When do the charges 3 and −4 bind the state (1,0,1)?

An electron in ℝ³ has H = −½Δ − 3/r_A + 4/r_B in atomic units, with A and B fixed R apart. In ξ = (r_A+r_B)/R and η = (r_B−r_A)/R, that state has axial angular momentum m = 1, one node in ξ and no node in η. We enclose the critical distance R* beyond which its energy E is negative.

Bounds are rounded outwards (lower ones down, upper ones up). Gaps and percentages come from the printed bounds, and the last table's shares are rounded down.

Far apart it is A's n = 3 parabolic state with n₁ = 1 and n₂ = 0, and E ≈ −1/2 + 4/R − 6/R², whose first two terms cancel at R = 8. By scaling, a level once bound stays so as R grows. At zero energy, 2r_Ar_B·H splits into X = −∂(ξ²−1)∂ + 1/(ξ²−1) + Rξ and Y = −∂(1−η²)∂ + 1/(1−η²) − 7Rη. The state is bound exactly when X's second eigenvalue α and Y's lowest β have α + β < 0.
Put κ² = 2R and x = κ(ξ−1). Expand in Laguerre functions, f = √x e^(−x/2) Σ cₖLₖ⁽¹⁾(x), whose squared norms go as the binomials C(k+1,1). X is the diagonal κ(2k+2) + κ²/2 + ¼, plus D†D with D = x d/dx + ½, minus 0.5κ/(x+2κ). D†D is a sum of squares, Σ ¼C(k+1,1)[k·cₖ₋₁ − (k+2)cₖ₊₁]². The last term is −1/4 plus more squares, since f²x/(x+2κ) is the minimum of (f−d)² + xd²/(2κ) over a second series d with coefficients dₖ. On series Σ (2l+1)uₗPₗ⁽¹⁾(η) of associated Legendre functions, Y has the form Σ C(l+1,2)[(2l+1)(l²+l−7R)uₗ² + 7R(l+2)(uₗ−uₗ₊₁)²]. Dropping squares lowers every eigenvalue, setting coefficients to zero raises it, and the negative pivots of Gaussian elimination count a form's negative eigenvalues. Forms are shown rounded, but their pivots come from the exact ones.

Take κ = 3.2, so R = 5.12, and drop the squares that reach k ≥ 4 or l ≥ 7. X − 19.5 leaves a tail ≥ 17.6 and
−7.98c₀² − 3.16c₁² + 14.46c₂² + 44.88c₃² + 0.25(2c₁)² + 0.5(c₀ − 3c₂)² + 0.75(2c₁ − 4c₃)² + 0.25(c₀ − d₀)² + 0.5(c₁ − d₁)² + 0.75(c₂ − d₂)² + (c₃ − d₃)² + 0.07813(d₀ − d₁)² + 0.2344(d₁ − d₂)² + 0.4688(d₂ − d₃)²,
with the pivots 0.328 (d₀), −7.42 (c₀), 0.794 (d₁), 1.03 (c₁), 1.36 (d₂), 19.6 (c₂), 1.30 (d₃), 20.9 (c₃), so α ≥ 19.5. Y + 19.5 leaves a tail ≥ 39.6 and this matrix:
l | diagonal | to l+1 | pivot
1 | 64.5 | −107.5 | 64.5
2 | 382.5 | −430.1 | 203
3 | 1323 | −1075 | 413
4 | 3555 | −2150 | 756
5 | 8168 | −3763 | 2051
6 | 10768 | – | 3862
With no negative pivot, β ≥ −19.5, so R* ≥ 5.12.

Take κ = 3.3, so R = 5.445, and zero the coefficients with k ≥ 4 or l ≥ 7. X − 21 leaves the form
−8.955c₀² − 4.71c₁² + 12.74c₂² + 43.38c₃² + 0.25(2c₁)² + 0.5(c₀ − 3c₂)² + 0.75(2c₁ − 4c₃)² + (3c₂)² + 1.25(4c₃)² + 0.25(c₀ − d₀)² + 0.5(c₁ − d₁)² + 0.75(c₂ − d₂)² + (c₃ − d₃)² + 0.07576(d₀ − d₁)² + 0.2273(d₁ − d₂)² + 0.4545(d₂ − d₃)² + 0.7576d₃²,
with the pivots 0.326 (d₀), −8.40 (c₀), 0.786 (d₁), −0.528 (c₁), 1.41 (d₂), 26.9 (c₂), 2.06 (d₃), 142 (c₃), so α < 21. Y + 21 leaves this matrix:
l | diagonal | to l+1 | pivot
1 | 69 | −114.3 | 69.0
2 | 405 | −457.4 | 216
3 | 1386 | −1143 | 415
4 | 3690 | −2287 | 542
5 | 8415 | −4002 | −1239
6 | 17199 | – | 30121
With one negative pivot, β < −21, so R* < 5.445.

With R tuned, longer cuts close in on R*:
Laguerre terms | Legendre terms | R* ≥ | R* < | gap/R* | time
3 | 2 | 2.4 | 12.1 | 185% | 10 ms
3 | 4 | 4.26 | 5.49 | 23% | 10 ms
4 | 6 | 5.200 | 5.241 | 0.78% | 20 ms
6 | 8 | 5.2340 | 5.2355 | 0.029% | 20 ms
9 | 8 | 5.23510 | 5.23522 | 0.0023% | 30 ms
13 | 10 | 5.23519818 | 5.23519869 | 9.7×10⁻⁶% | 50 ms
The estimate 8 was 53% too large.

Past 5.24, separation at E < 0 encloses the energy:
R | E | share of −1/2, at least | large-R series
5.8 | [−0.0240, −0.0239] | 4.7% | 0.0113
6.8 | [−0.0651, −0.0650] | 13% | −0.0415
8.4 | [−0.123, −0.122] | 24% | −0.109
10 | [−0.169, −0.168] | 33% | −0.160
16 | [−0.276, −0.275] | 55% | −0.273
26 | [−0.356, −0.355] | 71% | −0.355